Lowest level of a polyomino of 16 squares with free, attractive and repulsive walls

· · · A · ·
· · · B · ·
· C D E F G
· H I J · ·
K L M N · ·
· · O P · ·

In the union of these 16 unit squares, a particle has the energy ∫|∇ψ|² + ∮αψ², so that ∂ψ/∂n + αψ = 0 on the boundary. Here α = 2 along the left of CH and the top of A; α = −0.5 along the left of O and the left of AB; and α = 0 (free, or Neumann) on every other wall. Bound the lowest eigenvalue λ, in the continuum, and decide its sign. Also bound s = ∫ψ² over the walls with α = −0.5, for the normalized ground state.

Bounds are rounded outwards (lower ones down, upper ones up). Gaps and the bounds on s come from the printed numbers.

A constant ψ gives λ ≤ (2×3 − 0.5×3)/16 = 9/32. Along a straight run of squares, the energy per unit probability is at least the lowest level of an interval with the same length and end coefficients.

direction | runs | length | α at the ends | level ≥
along x | A, B | 1 | −0.5, 0 | −0.5956
along x | CDEFG | 5 | 0, 2 | 0.0816
along x | HIJ | 3 | 0, 2 | 0.2023
along x | KLMN | 4 | 0, 0 | 0
along x | OP | 2 | −0.5, 0 | −0.3599
along y | ABEJNP | 6 | 0, 2 | 0.0584
along y | CHL | 3 | 0, 0 | 0
along y | DIMO | 4 | 0, 0 | 0
along y | F, G, K | 1 | 0, 0 | 0

No square's two runs are cheaper than A's, so slicing gives λ ≥ −0.5372.

From above, try a piecewise bilinear ψ with these corner values:

 ·  ·  ·  4  3  ·  ·
 ·  ·  ·  9  7  ·  ·
 ·  2  5  9  9  9  9
 ·  2  6  8  9  9  9
 6  5  7  9 10  ·  ·
 6  7 11 11 11  ·  ·
 ·  · 17 12 11  ·  ·

Summed over A to P, ∫|∇ψ|² = (136 + 16 + 76 + 58 + 4 + 0 + 0 + 82 + 30 + 12 + 10 + 112 + 64 + 16 + 136 + 4)/6 = 126 and ∫ψ² = (1258 + 2608 + 544 + 1792 + 2758 + 2916 + 2916 + 940 + 2040 + 2922 + 1300 + 2080 + 3280 + 3790 + 5914 + 4558)/36 = 1156. The integral of ψ² is 973/3 where α = −0.5 and 88/3 where α = 2. So λ ≤ 45/2312 ≤ 0.01947.

Hersch's method gives each shared edge its own number p, and adds p∫ψ² over that edge to the energy on one side and −p∫ψ² on the other, which changes nothing in total. Each square then separates into intervals with these Robin coefficients at their ends (α at walls), and λ is at least the lowest square's level. The table gives each interval's two coefficients and its ground state, with rounded constants and coordinates measured within the square, and adds up the exact levels, each rounded down.

square | x ends: ground state | y ends: ground state | level ≥
A | (−0.5, 0): cosh(0.772(1−x)) | (−0.366, 2): sin(0.759(1−y) + 0.36) | −0.5956 + 0.5757 = −0.0199
B | (−0.5, 0): cosh(0.772(1−x)) | (0.242, 0.366): cos(0.758y − 0.31) | −0.5956 + 0.5752 = −0.0204
C | (2, −0.564): sin(0.455x + 0.22) | (−0.212, 0): cosh(0.477(1−y)) | 0.2073 − 0.2279 = −0.0206
D | (0.564, −0.282): sin(0.335x + 0.54) | (−0.127, 0): cosh(0.364(1−y)) | 0.1123 − 0.1326 = −0.0203
E | (0.282, 0.039): cos(0.547x − 0.48) | (−0.061, −0.242): cosh(0.566y − 0.11) | 0.2993 − 0.3199 = −0.0206
F | (−0.039, 0.02): cosh(0.141(1−x) + 0.14) | (0, 0): 1 | −0.0200
G | (−0.02, 0): cosh(0.142(1−x)) | (0, 0): 1 | −0.0202
H | (2, −0.364): sin(0.761x + 0.36) | (−0.607, 0.212): cosh(0.774(1−y) + 0.28) | 0.5792 − 0.5997 = −0.0205
I | (0.364, −0.159): cos(0.371x − 0.78) | (−0.247, 0.127): cosh(0.397(1−y) + 0.33) | 0.1376 − 0.1577 = −0.0201
J | (0.159, 0): cos(0.388(1−x)) | (−0.211, 0.061): cosh(0.414(1−y) + 0.15) | 0.1509 − 0.1714 = −0.0205
K | (0, −0.02): cosh(0.142x) | (0, 0): 1 | −0.0202
L | (0.02, −0.459): cosh(0.723x + 0.028) | (0, 0.607): cos(0.708y) | −0.5221 + 0.5018 = −0.0203
M | (0.459, 0.041): cos(0.665x − 0.60) | (−0.535, 0.247): cosh(0.681(1−y) + 0.38) | 0.4427 − 0.4634 = −0.0207
N | (−0.041, 0): cosh(0.204(1−x)) | (−0.156, 0.211): cos(0.147y + 0.81) | −0.0416 + 0.0216 = −0.0200
O | (−0.5, 0.16): cosh(0.687(1−x) + 0.24) | (0, 0.535): cos(0.672y) | −0.4719 + 0.4518 = −0.0201
P | (−0.16, 0): cosh(0.411(1−x)) | (0, 0.156): cos(0.385y) | −0.1690 + 0.1482 = −0.0208

Hence λ ≥ −0.0208, set by P. Subdividing tightens this. Each row below uses the optimal p on its grid for the lower bound, and Rayleigh–Ritz with piecewise biquadratic functions for the upper one. The best trial state's kinetic energy is 0.138. Graded parts grow as 1:3:5:… from both ends.

parts per side | numbers p | functions | lower | upper | gap/kinetic energy | time
1 | 20 | 89 | −0.0203 | −0.0031 | 12% | 8 ms
2 equal | 104 | 305 | −0.0128 | −0.0052 | 5.5% | 20 ms
4 graded | 464 | 1121 | −0.00855 | −0.00641 | 1.6% | 50 ms
8 graded | 1952 | 4289 | −0.00719 | −0.00661 | 0.42% | 0.2 s
16 graded | 8000 | 16769 | −0.00680 | −0.00665 | 0.11% | 0.7 s

The attraction pulls λ below zero, which row 1 above is the first to prove.

If α = −0.5 is changed to β, the old ground state shows that the new level is at most −0.00665 + (β + 0.5)s.

β | lower | upper | hence
−0.75 | −0.13401 | −0.13346 | s ≤ 0.510
−0.55 | −0.02647 | −0.02616 | s ≤ 0.397
−0.45 | 0.01055 | 0.01078 | s ≥ 0.344
−0.25 | 0.06433 | 0.06448 | s ≥ 0.283

The best biquadratic trial state has s = 0.368, with 61.7% along the left of O and 38.3% along the left of AB.